Glauber dynamics of a lattice gas on the ruby lattice 3.4.6.4

Every site of the ruby lattice 3.4.6.4 (each site has 2 hexagon bonds and 2 triangle bonds) has a particle (●) or none (○). A configuration's weight has a factor 0 per hexagon bond with both ends occupied, 1/3 per triangle bond with both ends occupied and 1/2 per particle. At rate 1 each site is redrawn given the rest. Bound the generator's least nonzero decay rate Δ, for all large periodic systems whose sides are multiples of 6 cells.

All bounds and ranges are rounded outwards (lower limits down, upper ones up). The percentage width comes from the printed bounds.

Dobrushin's bound. A one-site difference between two coupled copies heals at rate 1. It spreads to a neighbour no faster than its influence, the total variation by which it changes that neighbour's law. So Δ ≥ 1 − Σ influence. Throughout, outside neighbours are treated as independent, even if shared or adjacent, which only adds cases. A site's law, as one neighbour (the partner) changes, with one row for each value of its odds:
other neighbours | odds ●:○ without the partner | P(●) if the partner is ●, ○ | influence
hexagon bond:
hexagon ●, triangle ●● | 0:1 | 0, 0 | 0
hexagon ○, triangle ●● | 1:18 | 0, 1/19 | 1/19
hexagon ○, triangle ●○ | 1:6 | 0, 1/7 | 1/7
hexagon ○, triangle ○○ | 1:2 | 0, 1/3 | 1/3
triangle bond:
hexagon ●●, triangle ● | 0:1 | 0, 0 | 0
hexagon ○○, triangle ● | 1:6 | 1/19, 1/7 | 12/133
hexagon ○○, triangle ○ | 1:2 | 1/7, 1/3 | 4/21
Here 1 − (2·1/3 + 2·4/21) is −1/21, so it fails.

Pairs. Minus the generator is a sum H of projectors hₓ = 1 − (conditional average over site x), which commute unless adjacent, so H² ≥ H + Σ{h,h′} over bonds. Also {h,h′} ≥ −c(h + h′), with c the two sites' maximal correlation given the rest. The largest distinct values:
bond | their odds without each other | joint weights | c²
hexagon | 1:2, 1:2 | [[0,1], [1,2]] | 1²/(1·3·1·3) = 1/9
triangle | 1:2, 1:2 | [[1,6], [6,12]] | 24²/(7·18·7·18) = 16/441
So the largest c on each bond equals the largest influence, and this gains nothing on Dobrushin.

The coefficient of h may depend on the other sites, which h leaves alone. An exact check shows {h,h′} + ah + a′h′ ≥ 0 with these a, listed by the site's odds without its partner, for partner ●, ○ (a dash where h vanishes):
hexagon bond: 1:18 → –, 0.053; 1:6 → –, 0.143; 1:2 → –, 0.334
triangle bond: 1:6 → 0.397, 0.072; 1:2 → 0.541, 0.116
Over its bonds, a site's a add up to 2·0.053 + 2·0.397 = 0.9 amid hexagon ○○, triangle ●●; 2·0.143 + 0.072 + 0.541 = 0.899 amid hexagon ○○, triangle ●○; 2·0.334 + 2·0.116 = 0.9 amid hexagon ○○, triangle ○○. The largest possible sum is 0.9, so Δ ≥ 0.1.

Clusters. A semidefinite program shares the products in H² among the bonds and the connected sets of k sites, so that each set's Σb{h,h′} + Σah is ≥ 0 for every boundary. Then Δ ≥ 1 − Σa, summed over the sets that contain a site.
k | shapes | boundary cases | Δ ≥ (each a constant) | Δ ≥ (each a depends on the neighbours) | unknowns in the latter | seconds
2 | 2 | 14 | fails (≈ −0.048) | 0.102 | 7 | 0.02
3 | 3 | 82 | 0.248 | 0.299 | 33 | 0.07
4 | 7 | 430 | 0.303 | 0.342 | 96 | 0.8
Without the positive products of non-neighbours, k = 4 gives 0.250.

Upper bound. Δ ≤ ⟨H²⟩/⟨H⟩ for any test function. Take Σεₓuₓ, with u = 1, 0 on ●, ○ and ε having phases in multiples of π/3 whose differences have mean cosine −1 on hexagon bonds and −1/2 on triangle bonds (averaging over the pattern's symmetric images gives every such bond that mean). With dₓ = hₓuₓ, the ratio is 1 + 2Σ_bonds Re(ε*ε′)⟨dd′⟩/Σ_sites |ε|²⟨d²⟩. Each average lies between its extremes over all boundary conditions of a surrounding patch:
patch | ⟨d²⟩ | ⟨dd′⟩ hexagon | ⟨dd′⟩ triangle | Δ ≤
8 sites (0.01 s) | 0.089 to 0.223 | 0.0172 to 0.0556 | 0.0086 to 0.0371 | 0.808
10 sites (0.02 s) | 0.089 to 0.195 | 0.0172 to 0.0556 | 0.0086 to 0.0337 | 0.780
14 sites (0.04 s) | 0.089 to 0.142 | 0.0172 to 0.0461 | 0.0086 to 0.0239 | 0.698
20 sites (1 s) | 0.106 to 0.141 | 0.0183 to 0.0275 | 0.0091 to 0.0173 | 0.676
Per cell, the last is 1 + (−12·0.0183 − 6·0.0091)/(6·0.141). So 0.342 ≤ Δ ≤ 0.676, a width of 49% of the upper bound.